Ground-state bootstrap of a soft mode with two components

On the whole of ℝ², with ħ = 1, H = ½(p_x² + p_y²) + V and
  V = 0.5(x² + y²) + (x² + y²)² + 0.5x + 0.25xy.
Bound the ground energy E₀ on both sides.

Bounds, including derived ones, are rounded outwards (lower ones down, upper ones up). Widths and growth factors come from the printed numbers, and keep two significant digits.

Expanded, V = x⁴ + 2x²y² + y⁴ + 0.5x² + 0.25xy + 0.5y² + 0.5x. The partial derivatives of V are
  V_x = 4x³ + 4xy² + x + 0.25y + 0.5
  V_y = 4x²y + 4y³ + 0.25x + y
Stationarity, ⟨[H, O]⟩ = 0, gives
  O = xp_x: ⟨p_x²⟩ = 4⟨x⁴⟩ + 4⟨x²y²⟩ + ⟨x²⟩ + 0.25⟨xy⟩ + 0.5⟨x⟩
  O = yp_y: ⟨p_y²⟩ = 4⟨x²y²⟩ + 4⟨y⁴⟩ + 0.25⟨xy⟩ + ⟨y²⟩
  O = p_x: 4⟨x³⟩ + 4⟨xy²⟩ + ⟨x⟩ + 0.25⟨y⟩ + 0.5 = 0
  O = p_y: 4⟨x²y⟩ + 4⟨y³⟩ + 0.25⟨x⟩ + ⟨y⟩ = 0
So E₀ = ⟨ε⟩, with ε = 3x⁴ + 6x²y² + 3y⁴ + x² + 0.5xy + y² + 0.75x.

Every state has ⟨O†O⟩ ≥ 0, and the ground state also has ⟨O†[H, O]⟩ ≥ 0, as O cannot lower its energy. For O = ∂_x + W, with a polynomial W, these are ⟨P⟩ ≥ 0 and ⟨N⟩ ≥ 0, where
  P = xV_x + W² − W_x, N = ½V_xx − 2WV_x + 0.5|∇W|², and likewise in the other variables.

From below:
  O = ∂_x + 0.3 + 1.8x + 0.1y − 0.2x² − 0.2y²: P₁ = 4.04x⁴ + 4.08x²y² + 0.04y⁴ − 0.72x³ − 0.04x²y − 0.72xy² − 0.04y³ + 4.12x² + 0.61xy − 0.11y² + 1.98x + 0.06y − 1.71
  O = ∂_y + 0.1x + 1.8y: P₂ = 4x²y² + 4y⁴ + 0.01x² + 0.61xy + 4.24y² − 1.8
  ε − 0.5P₁ − 0.5P₂ = 0.98x⁴ + 1.96x²y² + 0.98y⁴ + 0.36x³ + 0.02x²y + 0.36xy² + 0.02y³ − 1.065x² − 0.11xy − 1.065y² − 0.24x − 0.03y + 1.755
This equals 1.39 + vᵀGv, where the positive pivots of G's Gaussian elimination show that it is a sum of squares:
  v = (x² + y², y, x, 1), G = [0.98, 0.01, 0.18, −0.58; 0.01, 0.095, −0.055, −0.015; 0.18, −0.055, 0.095, −0.12; −0.58, −0.015, −0.12, 0.365], pivots ≈ 0.98, 0.095, 0.028, 0.0080
Hence E₀ ≥ 1.39.

From above:
  O = ∂_x + 2.6x: N₃ = −20.8x⁴ − 20.8x²y² + 0.8x² − 1.3xy + 2y² − 2.6x + 3.88
  O = ∂_y + 2.5y: N₄ = −20x²y² − 20y⁴ + 2x² − 1.25xy + y² + 3.625
  −ε − 0.2N₃ − 0.21N₄ + 0.06V_x = 1.16x⁴ + 2.36x²y² + 1.2y⁴ + 0.24x³ + 0.24xy² − 1.58x² + 0.0225xy − 1.61y² − 0.17x + 0.015y − 1.50725
This equals −2.08 + vᵀGv:
  v = (y², xy, x², y, x, 1), G = [1.2, 0, 1.15, 0, 0.124, −0.813; 0, 0.06, 0, −0.004, 0.0098, 0.0083; 1.15, 0, 1.16, −0.0098, 0.12, −0.802; 0, −0.004, −0.0098, 0.016, 0.00295, 0.0075; 0.124, 0.0098, 0.12, 0.00295, 0.024, −0.085; −0.813, 0.0083, −0.802, 0.0075, −0.085, 0.57275], pivots ≈ 1.2, 0.060, 0.058, 0.014, 0.0085, 0.0095
Hence E₀ ≤ 2.08.

Give weight 1 to x and y and weight 2 to each momentum. Both conditions, for all O up to a total weight, and stationarity, for products of two such O, form a semidefinite program in the moments. Its least and greatest ⟨H⟩ bound E₀, and its duals are checked exactly. The width between the bounds is relative to the zero-point energy, E₀ − min V ≈ 1.80.

constraints | free moments | lower | upper | width | seconds
⟨V⟩ with position moments only | 14 | −0.1014 | none | — | 0.008
weight 2, without ⟨O†[H, O]⟩ ≥ 0 | 11 | 1.46 | none | — | 0.01
weight 2 (8 operators) | 15 | 1.46 | 2.05 | 0.33 | 0.02
weight 3 (16 operators) | 33 | 1.6937 | 1.718 | 0.014 | 0.06
weight 4 (30 operators) | 50 | 1.69547414 | 1.695531 | 3.2×10⁻⁵ | 0.3
weight 5 (50 operators) | 83 | 1.69547478 | 1.69547480 | 1.1×10⁻⁸ | 2

Trial states give E₀ ≤ 1.7004 (Hartree product) and E₀ ≤ 1.69547480 (44 oscillator states a variable). The bootstrap's upper bound passes the first at weight 4.

With constraints left out at weight 4, each bound's distance from the opposite end of the best interval, [1.69547478, 1.69547480], grows by the factor in brackets:

restriction | lower | upper
no product of two momenta | 1.695430 (×68) | 1.69573 (×4.5)
no O above weight 2 mixes variables | 1.6899 (×8400) | 1.713 (×310)
⟨O†[H, O]⟩ ≥ 0 only to weight 3, stationarity kept | 1.6940 (×2200) | 1.718 (×400)
⟨O†O⟩ only to weight 3 | 1.69469 (×1200) | 1.6985 (×54)
no O of weight 4 acts on x | 1.69476 (×1100) | 1.711 (×280)

The same constraints bound other means. The further columns are uncertified.

mean of | certified at weight 4 | a loose optimum at weight 2, without ⟨O†[H, O]⟩ ≥ 0 | Hartree product state
x | [−0.11163, −0.11157] | −0.092 | −0.11
y | [0.005459, 0.005471] | 0.0028 | 0.0061
x² | [0.24666, 0.24671] | 0.28 | 0.25
y² | [0.23573, 0.23578] | 0.28 | 0.23
xy | [−0.006251, −0.006235] | −0.011 | −0.00067
x⁴ | [0.16908, 0.16911] | 0.13 | 0.17
p_x² | [1.08247, 1.08253] | 0.91 | 1.09

The covariance of x and y is in [−0.005642, −0.005624], so they are anticorrelated. The variance of x is at least 0.234, so the dipole sum rule makes its polarizability at least 4 × 0.234² ≥ 0.219. The harmonic approximation min V + ½Σω, with min V ≈ −0.101 and ω ≈ 1.23, 1.57, gives 1.299, which is provably too low.